⁵²V in the f7/2–p3/2 shell model with pairing and quadrupole forces, spin 0

⁵²V is modelled as three protons and nine neutrons outside an inert ⁴⁰Ca core, in the finite basis of the orbits 0f7/2 and 1p3/2 at ε = 0 and 2.1 MeV. They interact only through isovector pairing of time-reversed states, with G = 0.4 MeV (so that a J = 0 pair in one orbit gains (j + ½)G), and the force −0.12 MeV·(r₁r₂/b²)² P₂(cos θ₁₂) between distinct nucleons, for oscillator orbitals of length b. Bound E, the lowest of the 104 levels with spin I = 0.

Bounds are rounded outwards (lower ones down, upper ones up). Gaps come from the printed numbers, and each set of other percentages is rounded to sum to 100%, counting any unlisted rest.

Diagonal elements of the interaction V, in MeV:
f7/2–f7/2, J = 0…7: −2.18, −0.47, −0.27, −0.03, 0.19, 0.30, 0.19, −0.27
f7/2–p3/2, J = 2…5: −0.33, 0.05, 0.49, −0.59 (T = 0) and −0.36, 0.18, 0.12, 0.27 (T = 1)
p3/2–p3/2, J = 0…3: −1.29, −0.10, 0.29, −0.10
Between J = 0 pairs in f7/2, p3/2, V ≈ [−2.18, −1.74; −1.74, −1.29].

Average over all determinants of protons (f7/2)³, neutrons (f7/2)⁸ (p3/2)¹. Pair counts times means of the unrounded V, isospin 0 then 1, are 13.5·(−0.0643) + 41.5·0.0255 for f7/2–f7/2 and 1.5·(−0.1080) + 9.5·0.1080 for f7/2–p3/2. With Σε = 2.1, this centroid, taken without regard to spin, is 3.15.

H is the sum over 66 pairs of V + (ε₁ + ε₂)/11, whose lowest eigenvalues, with their (J, T), are at least −3.397 (0, 1), −0.748 (1, 0), −0.661 (5, 0) and −0.650 (2, 1). So E ≥ 66·(−3.397) ≥ −224.21. By Yang's bound one pair state holds at most 12·14/(2·24) = 7/2 pairs, so filling the multiplets gives E ≥ (21/2)·(−3.397) + (21/2)·(−0.748) + (77/2)·(−0.661) + (13/2)·(−0.650) ≥ −73.20.

Minimizing ⟨H⟩ over two-body density matrices that obey necessary conditions gives a lower bound. Coupled to good angular momentum, the matrix has 30 entries, with ⟨I²⟩ = 0 and ⟨T²⟩ ≥ 12. D, Q and G require ⟨O†O⟩ ≥ 0 for O = aa, a†a† and a†a, and T1 and T2 require ⟨O†O + OO†⟩ ≥ 0 for a†a†a† and a†a†a, in blocks labelled by the rank and isospin of O. Where a row's optimum clearly violates a block not yet imposed, one is named. The last row gives up isospin averaging, to fix exactly Z = 3 valence protons.
conditions | blocks, largest size | E ≥ | gap | violated eigenvalue | time
D | 12, 3 | −120.09 | 4224% | G(1, 0): −6.0 | 10 ms
DQ | 24, 3 | −119.14 | 4191% | G(1, 0): −5.0 | 20 ms
DG | 28, 4 | −14.66 | 525% | Q(5, 0): −0.043 | 20 ms
DQG | 40, 4 | −14.39 | 515% | T2(5/2, 1/2): −0.37 | 30 ms
+T1 | 58, 12 | −7.86 | 286% | T2(3/2, 1/2): −0.073 | 60 ms
+T2 | 79, 34 | −5.24 | 194% | – | 0.2 s
+sharp Z | 86, 68 | −4.01 | 151% | – | 2 s
From above, diagonalization (4,280 states, 0.7 s) gives 0.30. So −4.01 ≤ E ≤ 0.30 MeV, with the lower bound from the +sharp Z row, whose own certificate isn't printed. Gaps to that upper bound are shares of 2.85 MeV, the trial state's gain below the centroid.

In the trial state, the DQG certificate's squares make up its gap of 14.69 MeV (G 92%, Q 7%, D 1%). Of its 16 G blocks, these matter most. Listed, from unrounded values, are the lowest eigenvalue at the DQ optimum, the MeV lost if the block is dropped, its squares' value in the trial state, and the main transitions in its leading square (where that is well determined).
block | eigenvalue | loss | value | transitions
(3, 0) | −5.00 | 5.5 | 2.00 | 33% p3/2→p3/2, 31% p3/2→f7/2, 18% f7/2→f7/2
(5, 0) | −2.76 | 4.7 | 3.62 | 49% p3/2→f7/2, 35% f7/2→p3/2, 16% f7/2→f7/2
(4, 0) | −2.76 | 4.1 | 1.91 | 67% p3/2→f7/2, 31% f7/2→f7/2
(7, 0) | −1.43 | 1.5 | 0.28 | 100% f7/2→f7/2
(2, 1) | −0.59 | 1.5 | 3.92 | 40% p3/2→f7/2, 29% f7/2→p3/2, 18% f7/2→f7/2
(2, 0) | −2.76 | 1.4 | 0.97 | 77% p3/2→f7/2, 14% f7/2→f7/2, 8% f7/2→p3/2
(1, 0) | −5.00 | 0.33 | 0.09 | –
(3, 1) | −1.33 | 0.046 | 0.43 | 42% p3/2→p3/2, 24% f7/2→f7/2, 19% p3/2→f7/2

The orbits' occupations (uncertified), and the number of pairs in the fullest J = 0 isotriplet:
optimum | f7/2 | p3/2 | pairs
DQ | 8.00 | 4.00 | 37.43
DQG | 8.22 | 3.78 | 3.45
+T1 | 9.73 | 2.27 | 3.20
+T2 | 10.03 | 1.97 | 2.51
diagonalization | 9.63 | 2.37 | 2.10

The lowest level of each of these spins, with the same H, has these two lower bounds and upper bound:
I | DQG | +T2, proton number fixed exactly | E ≤
0 | −14.39 | −4.01 | 0.30
1 | −14.35 | −3.94 | 0.47
2 | −14.27 | −3.79 | −0.38
3 | −14.15 | −3.55 | −0.29
4 | −13.99 | −3.23 | −0.25
5 | −13.78 | −2.79 | −0.35
6 | −13.51 | −2.21 | 0.56
These figures can't order I = 0, 1, 3, 4, 5 or 6 against I = 2.